Delsarte–Yudin bounds for 25 axes on ℝP³ with the Yukawa repulsion exp(−2r)/r

N = 25 undirected axes in ℝ⁴ act as classical particles. Two at an angle θ have the distance r = sin θ. (As unit quaternions they are orientations of a rigid body, and θ is half the rotation angle.) The energy E sums exp(−2r)/r over all 300 pairs, and E₀ is its minimum.

Bounds are rounded outwards (lower ones down, upper ones up). Gaps come from the printed bounds, and shares of the gap are rounded so that they add up.

Write exp(−2r)/r as f(t), with t = cos²θ. The zonal polynomials of ℝP³ are P₁ = (4t − 1)/3, P₂ = (16t² − 12t + 1)/5, P₃ = (64t³ − 80t² + 24t − 1)/7, P₄ = (256t⁴ − 448t³ + 240t² − 40t + 1)/9, … By the addition theorem, each structure factor S_k = 1 + (2/25) Σ_pairs P_k(t) is a sum of squares. For h = Σ c_k P_k,
E = 312.5 c₀ − 12.5 h(1) + Σ_pairs (f − h) + 12.5 Σ_(k≥1) c_k S_k,
so E₀ ≥ 312.5 c₀ − 12.5 h(1) if h ≤ f and c₁, c₂, … ≥ 0.

Where should h touch f? The uniform moments are ⟨t^j⟩ = 1/4, 1/8, 5/64, 7/128, … If S₁ to S_m vanished, a particle's 24 partners would have Σ t^j = 25⟨t^j⟩ − 1 = 21/4, 17/8, 61/64, 47/128, … up to j = m. Rule m, the Gauss or Radau quadrature for these sums, puts w partners at each root t of a polynomial. As f's derivatives are nonnegative, its Hermite interpolant there is an h ≤ f. Each has c_k ≥ 0, and proves E₀ ≥ 12.5 Σ w f. The last column is the rule's own 1 + Σ w P_(m+1)(t), which no real configuration can make negative. All entries are calculated from the unrounded t and w.
m | polynomial | t (w) | f(t) | lower bound | S_(m+1)
1 | 32t − 7 | 7/32 (24) | 0.1931 | 57.94 | −3.1
2 | t(42t − 17) | 0 (11.03), 0.405 (12.97) | 0.1353, 0.2770 | 63.573 | −0.85
3 | 48t² − 24t + 1 | 0.046 (13.84), 0.454 (10.16) | 0.1451, 0.3088 | 64.334 | 1.9
At m = 4, the rule has a root outside (0, 1). Rule 3 has S₅ = 2.3, S₆ = −1.1, S₇ = 1.9, S₈ = 1.1, S₉ = 1.4.

For an explicit h of degree 3, round the nodes to 0.05, 0.05, 0.45, 0.45 (doubled where h is tangent). Calculated unrounded and shown to 5 decimals, f's divided differences are
order 0: 0.14606, 0.14606, 0.30595, 0.30595
order 1: 0.22673, 0.39973, 0.69069
order 2: 0.43248, 0.72741
order 3: 0.73732
h = 0.14606 + 0.22673(t − 0.05) + 0.43248(t − 0.05)² + 0.73732(t − 0.05)²(t − 0.45)
= 0.13498 + 0.21851t + 0.02695t² + 0.73732t³
= 0.25058 + 0.4901 P₁ + 0.29644 P₂ + 0.08064 P₃.
Here f − h = (t − 0.05)²(t − 0.45)² f⁽⁴⁾(ξ)/24 ≥ 0, h(1) = 1.11776 and E₀ ≥ 64.33.

Rule 3 violates S₆ ≥ 0. Linear programs go further, with h ≤ f proved in interval arithmetic.
degree | k > 3 held at S_k ≈ 0 | nearest shells t (w) with w ≥ 0.01, uncertified | lower bound | next S_k ≤ −0.002 (k ≤ 16) | seconds
6 | 6 | 0 (5.6), 0.092 (8.76), 0.461 (9.64) | 64.380 | – | 0.05

The best of 1000 numerical descents has, numerically, 16 kinds of site, with t from 4×10⁻⁵ to 0.549. Its verified energy gives 64.380 ≤ E₀ ≤ 64.510. Random positions average 89.25, so the correlation energy (the amount that the upper bound saves) is 24.74. Relative to the correlation energy, the gap is 27% at degree 1, 3.8% at 2, 0.71% at 3 and 0.53% at 6.

Of the remaining gap of 0.130, Σ (f − h) supplies 69.6% (all shares are uncertified, and from unrounded values). Here the trial's pairs are assigned to the relaxed optimum's nearest shell in t:
r | partners, relaxed | partners, trial | share of gap
0.734 | 9.64 | 9.68 | 53.7%
0.953 | 8.76 | 6 | 13.2%
1.000 | 5.60 | 8.32 | 2.7%
The S_k supply 30.4%. Forbidding P_k at degree 6 adds the last column to the relative gap. A 0 means zero within the solvers' tolerance.
k | c_k | relaxed S_k | trial S_k | share of gap | loss
1 | 0.495 | 0 | 4.7×10⁻⁵ | 0.2% | 87%
2 | 0.302 | 0 | 0.00079 | 2.3% | 24%
3 | 0.0849 | 0 | 0.011 | 8.8% | 2.9%
4 | 0 | 2.0 | 2.2 | 0% | 0
5 | 0 | 1.7 | 1.2 | 0% | 0
6 | 0.00419 | 0 | 0.47 | 19.1% | 0.19%

No slack term can exceed the gap, so a ground state has every r ≥ 0.48 (by interval bounds on the last f − h; the trial's least is 0.671) and S₁ ≤ 0.130/(12.5c₁) ≤ 0.022.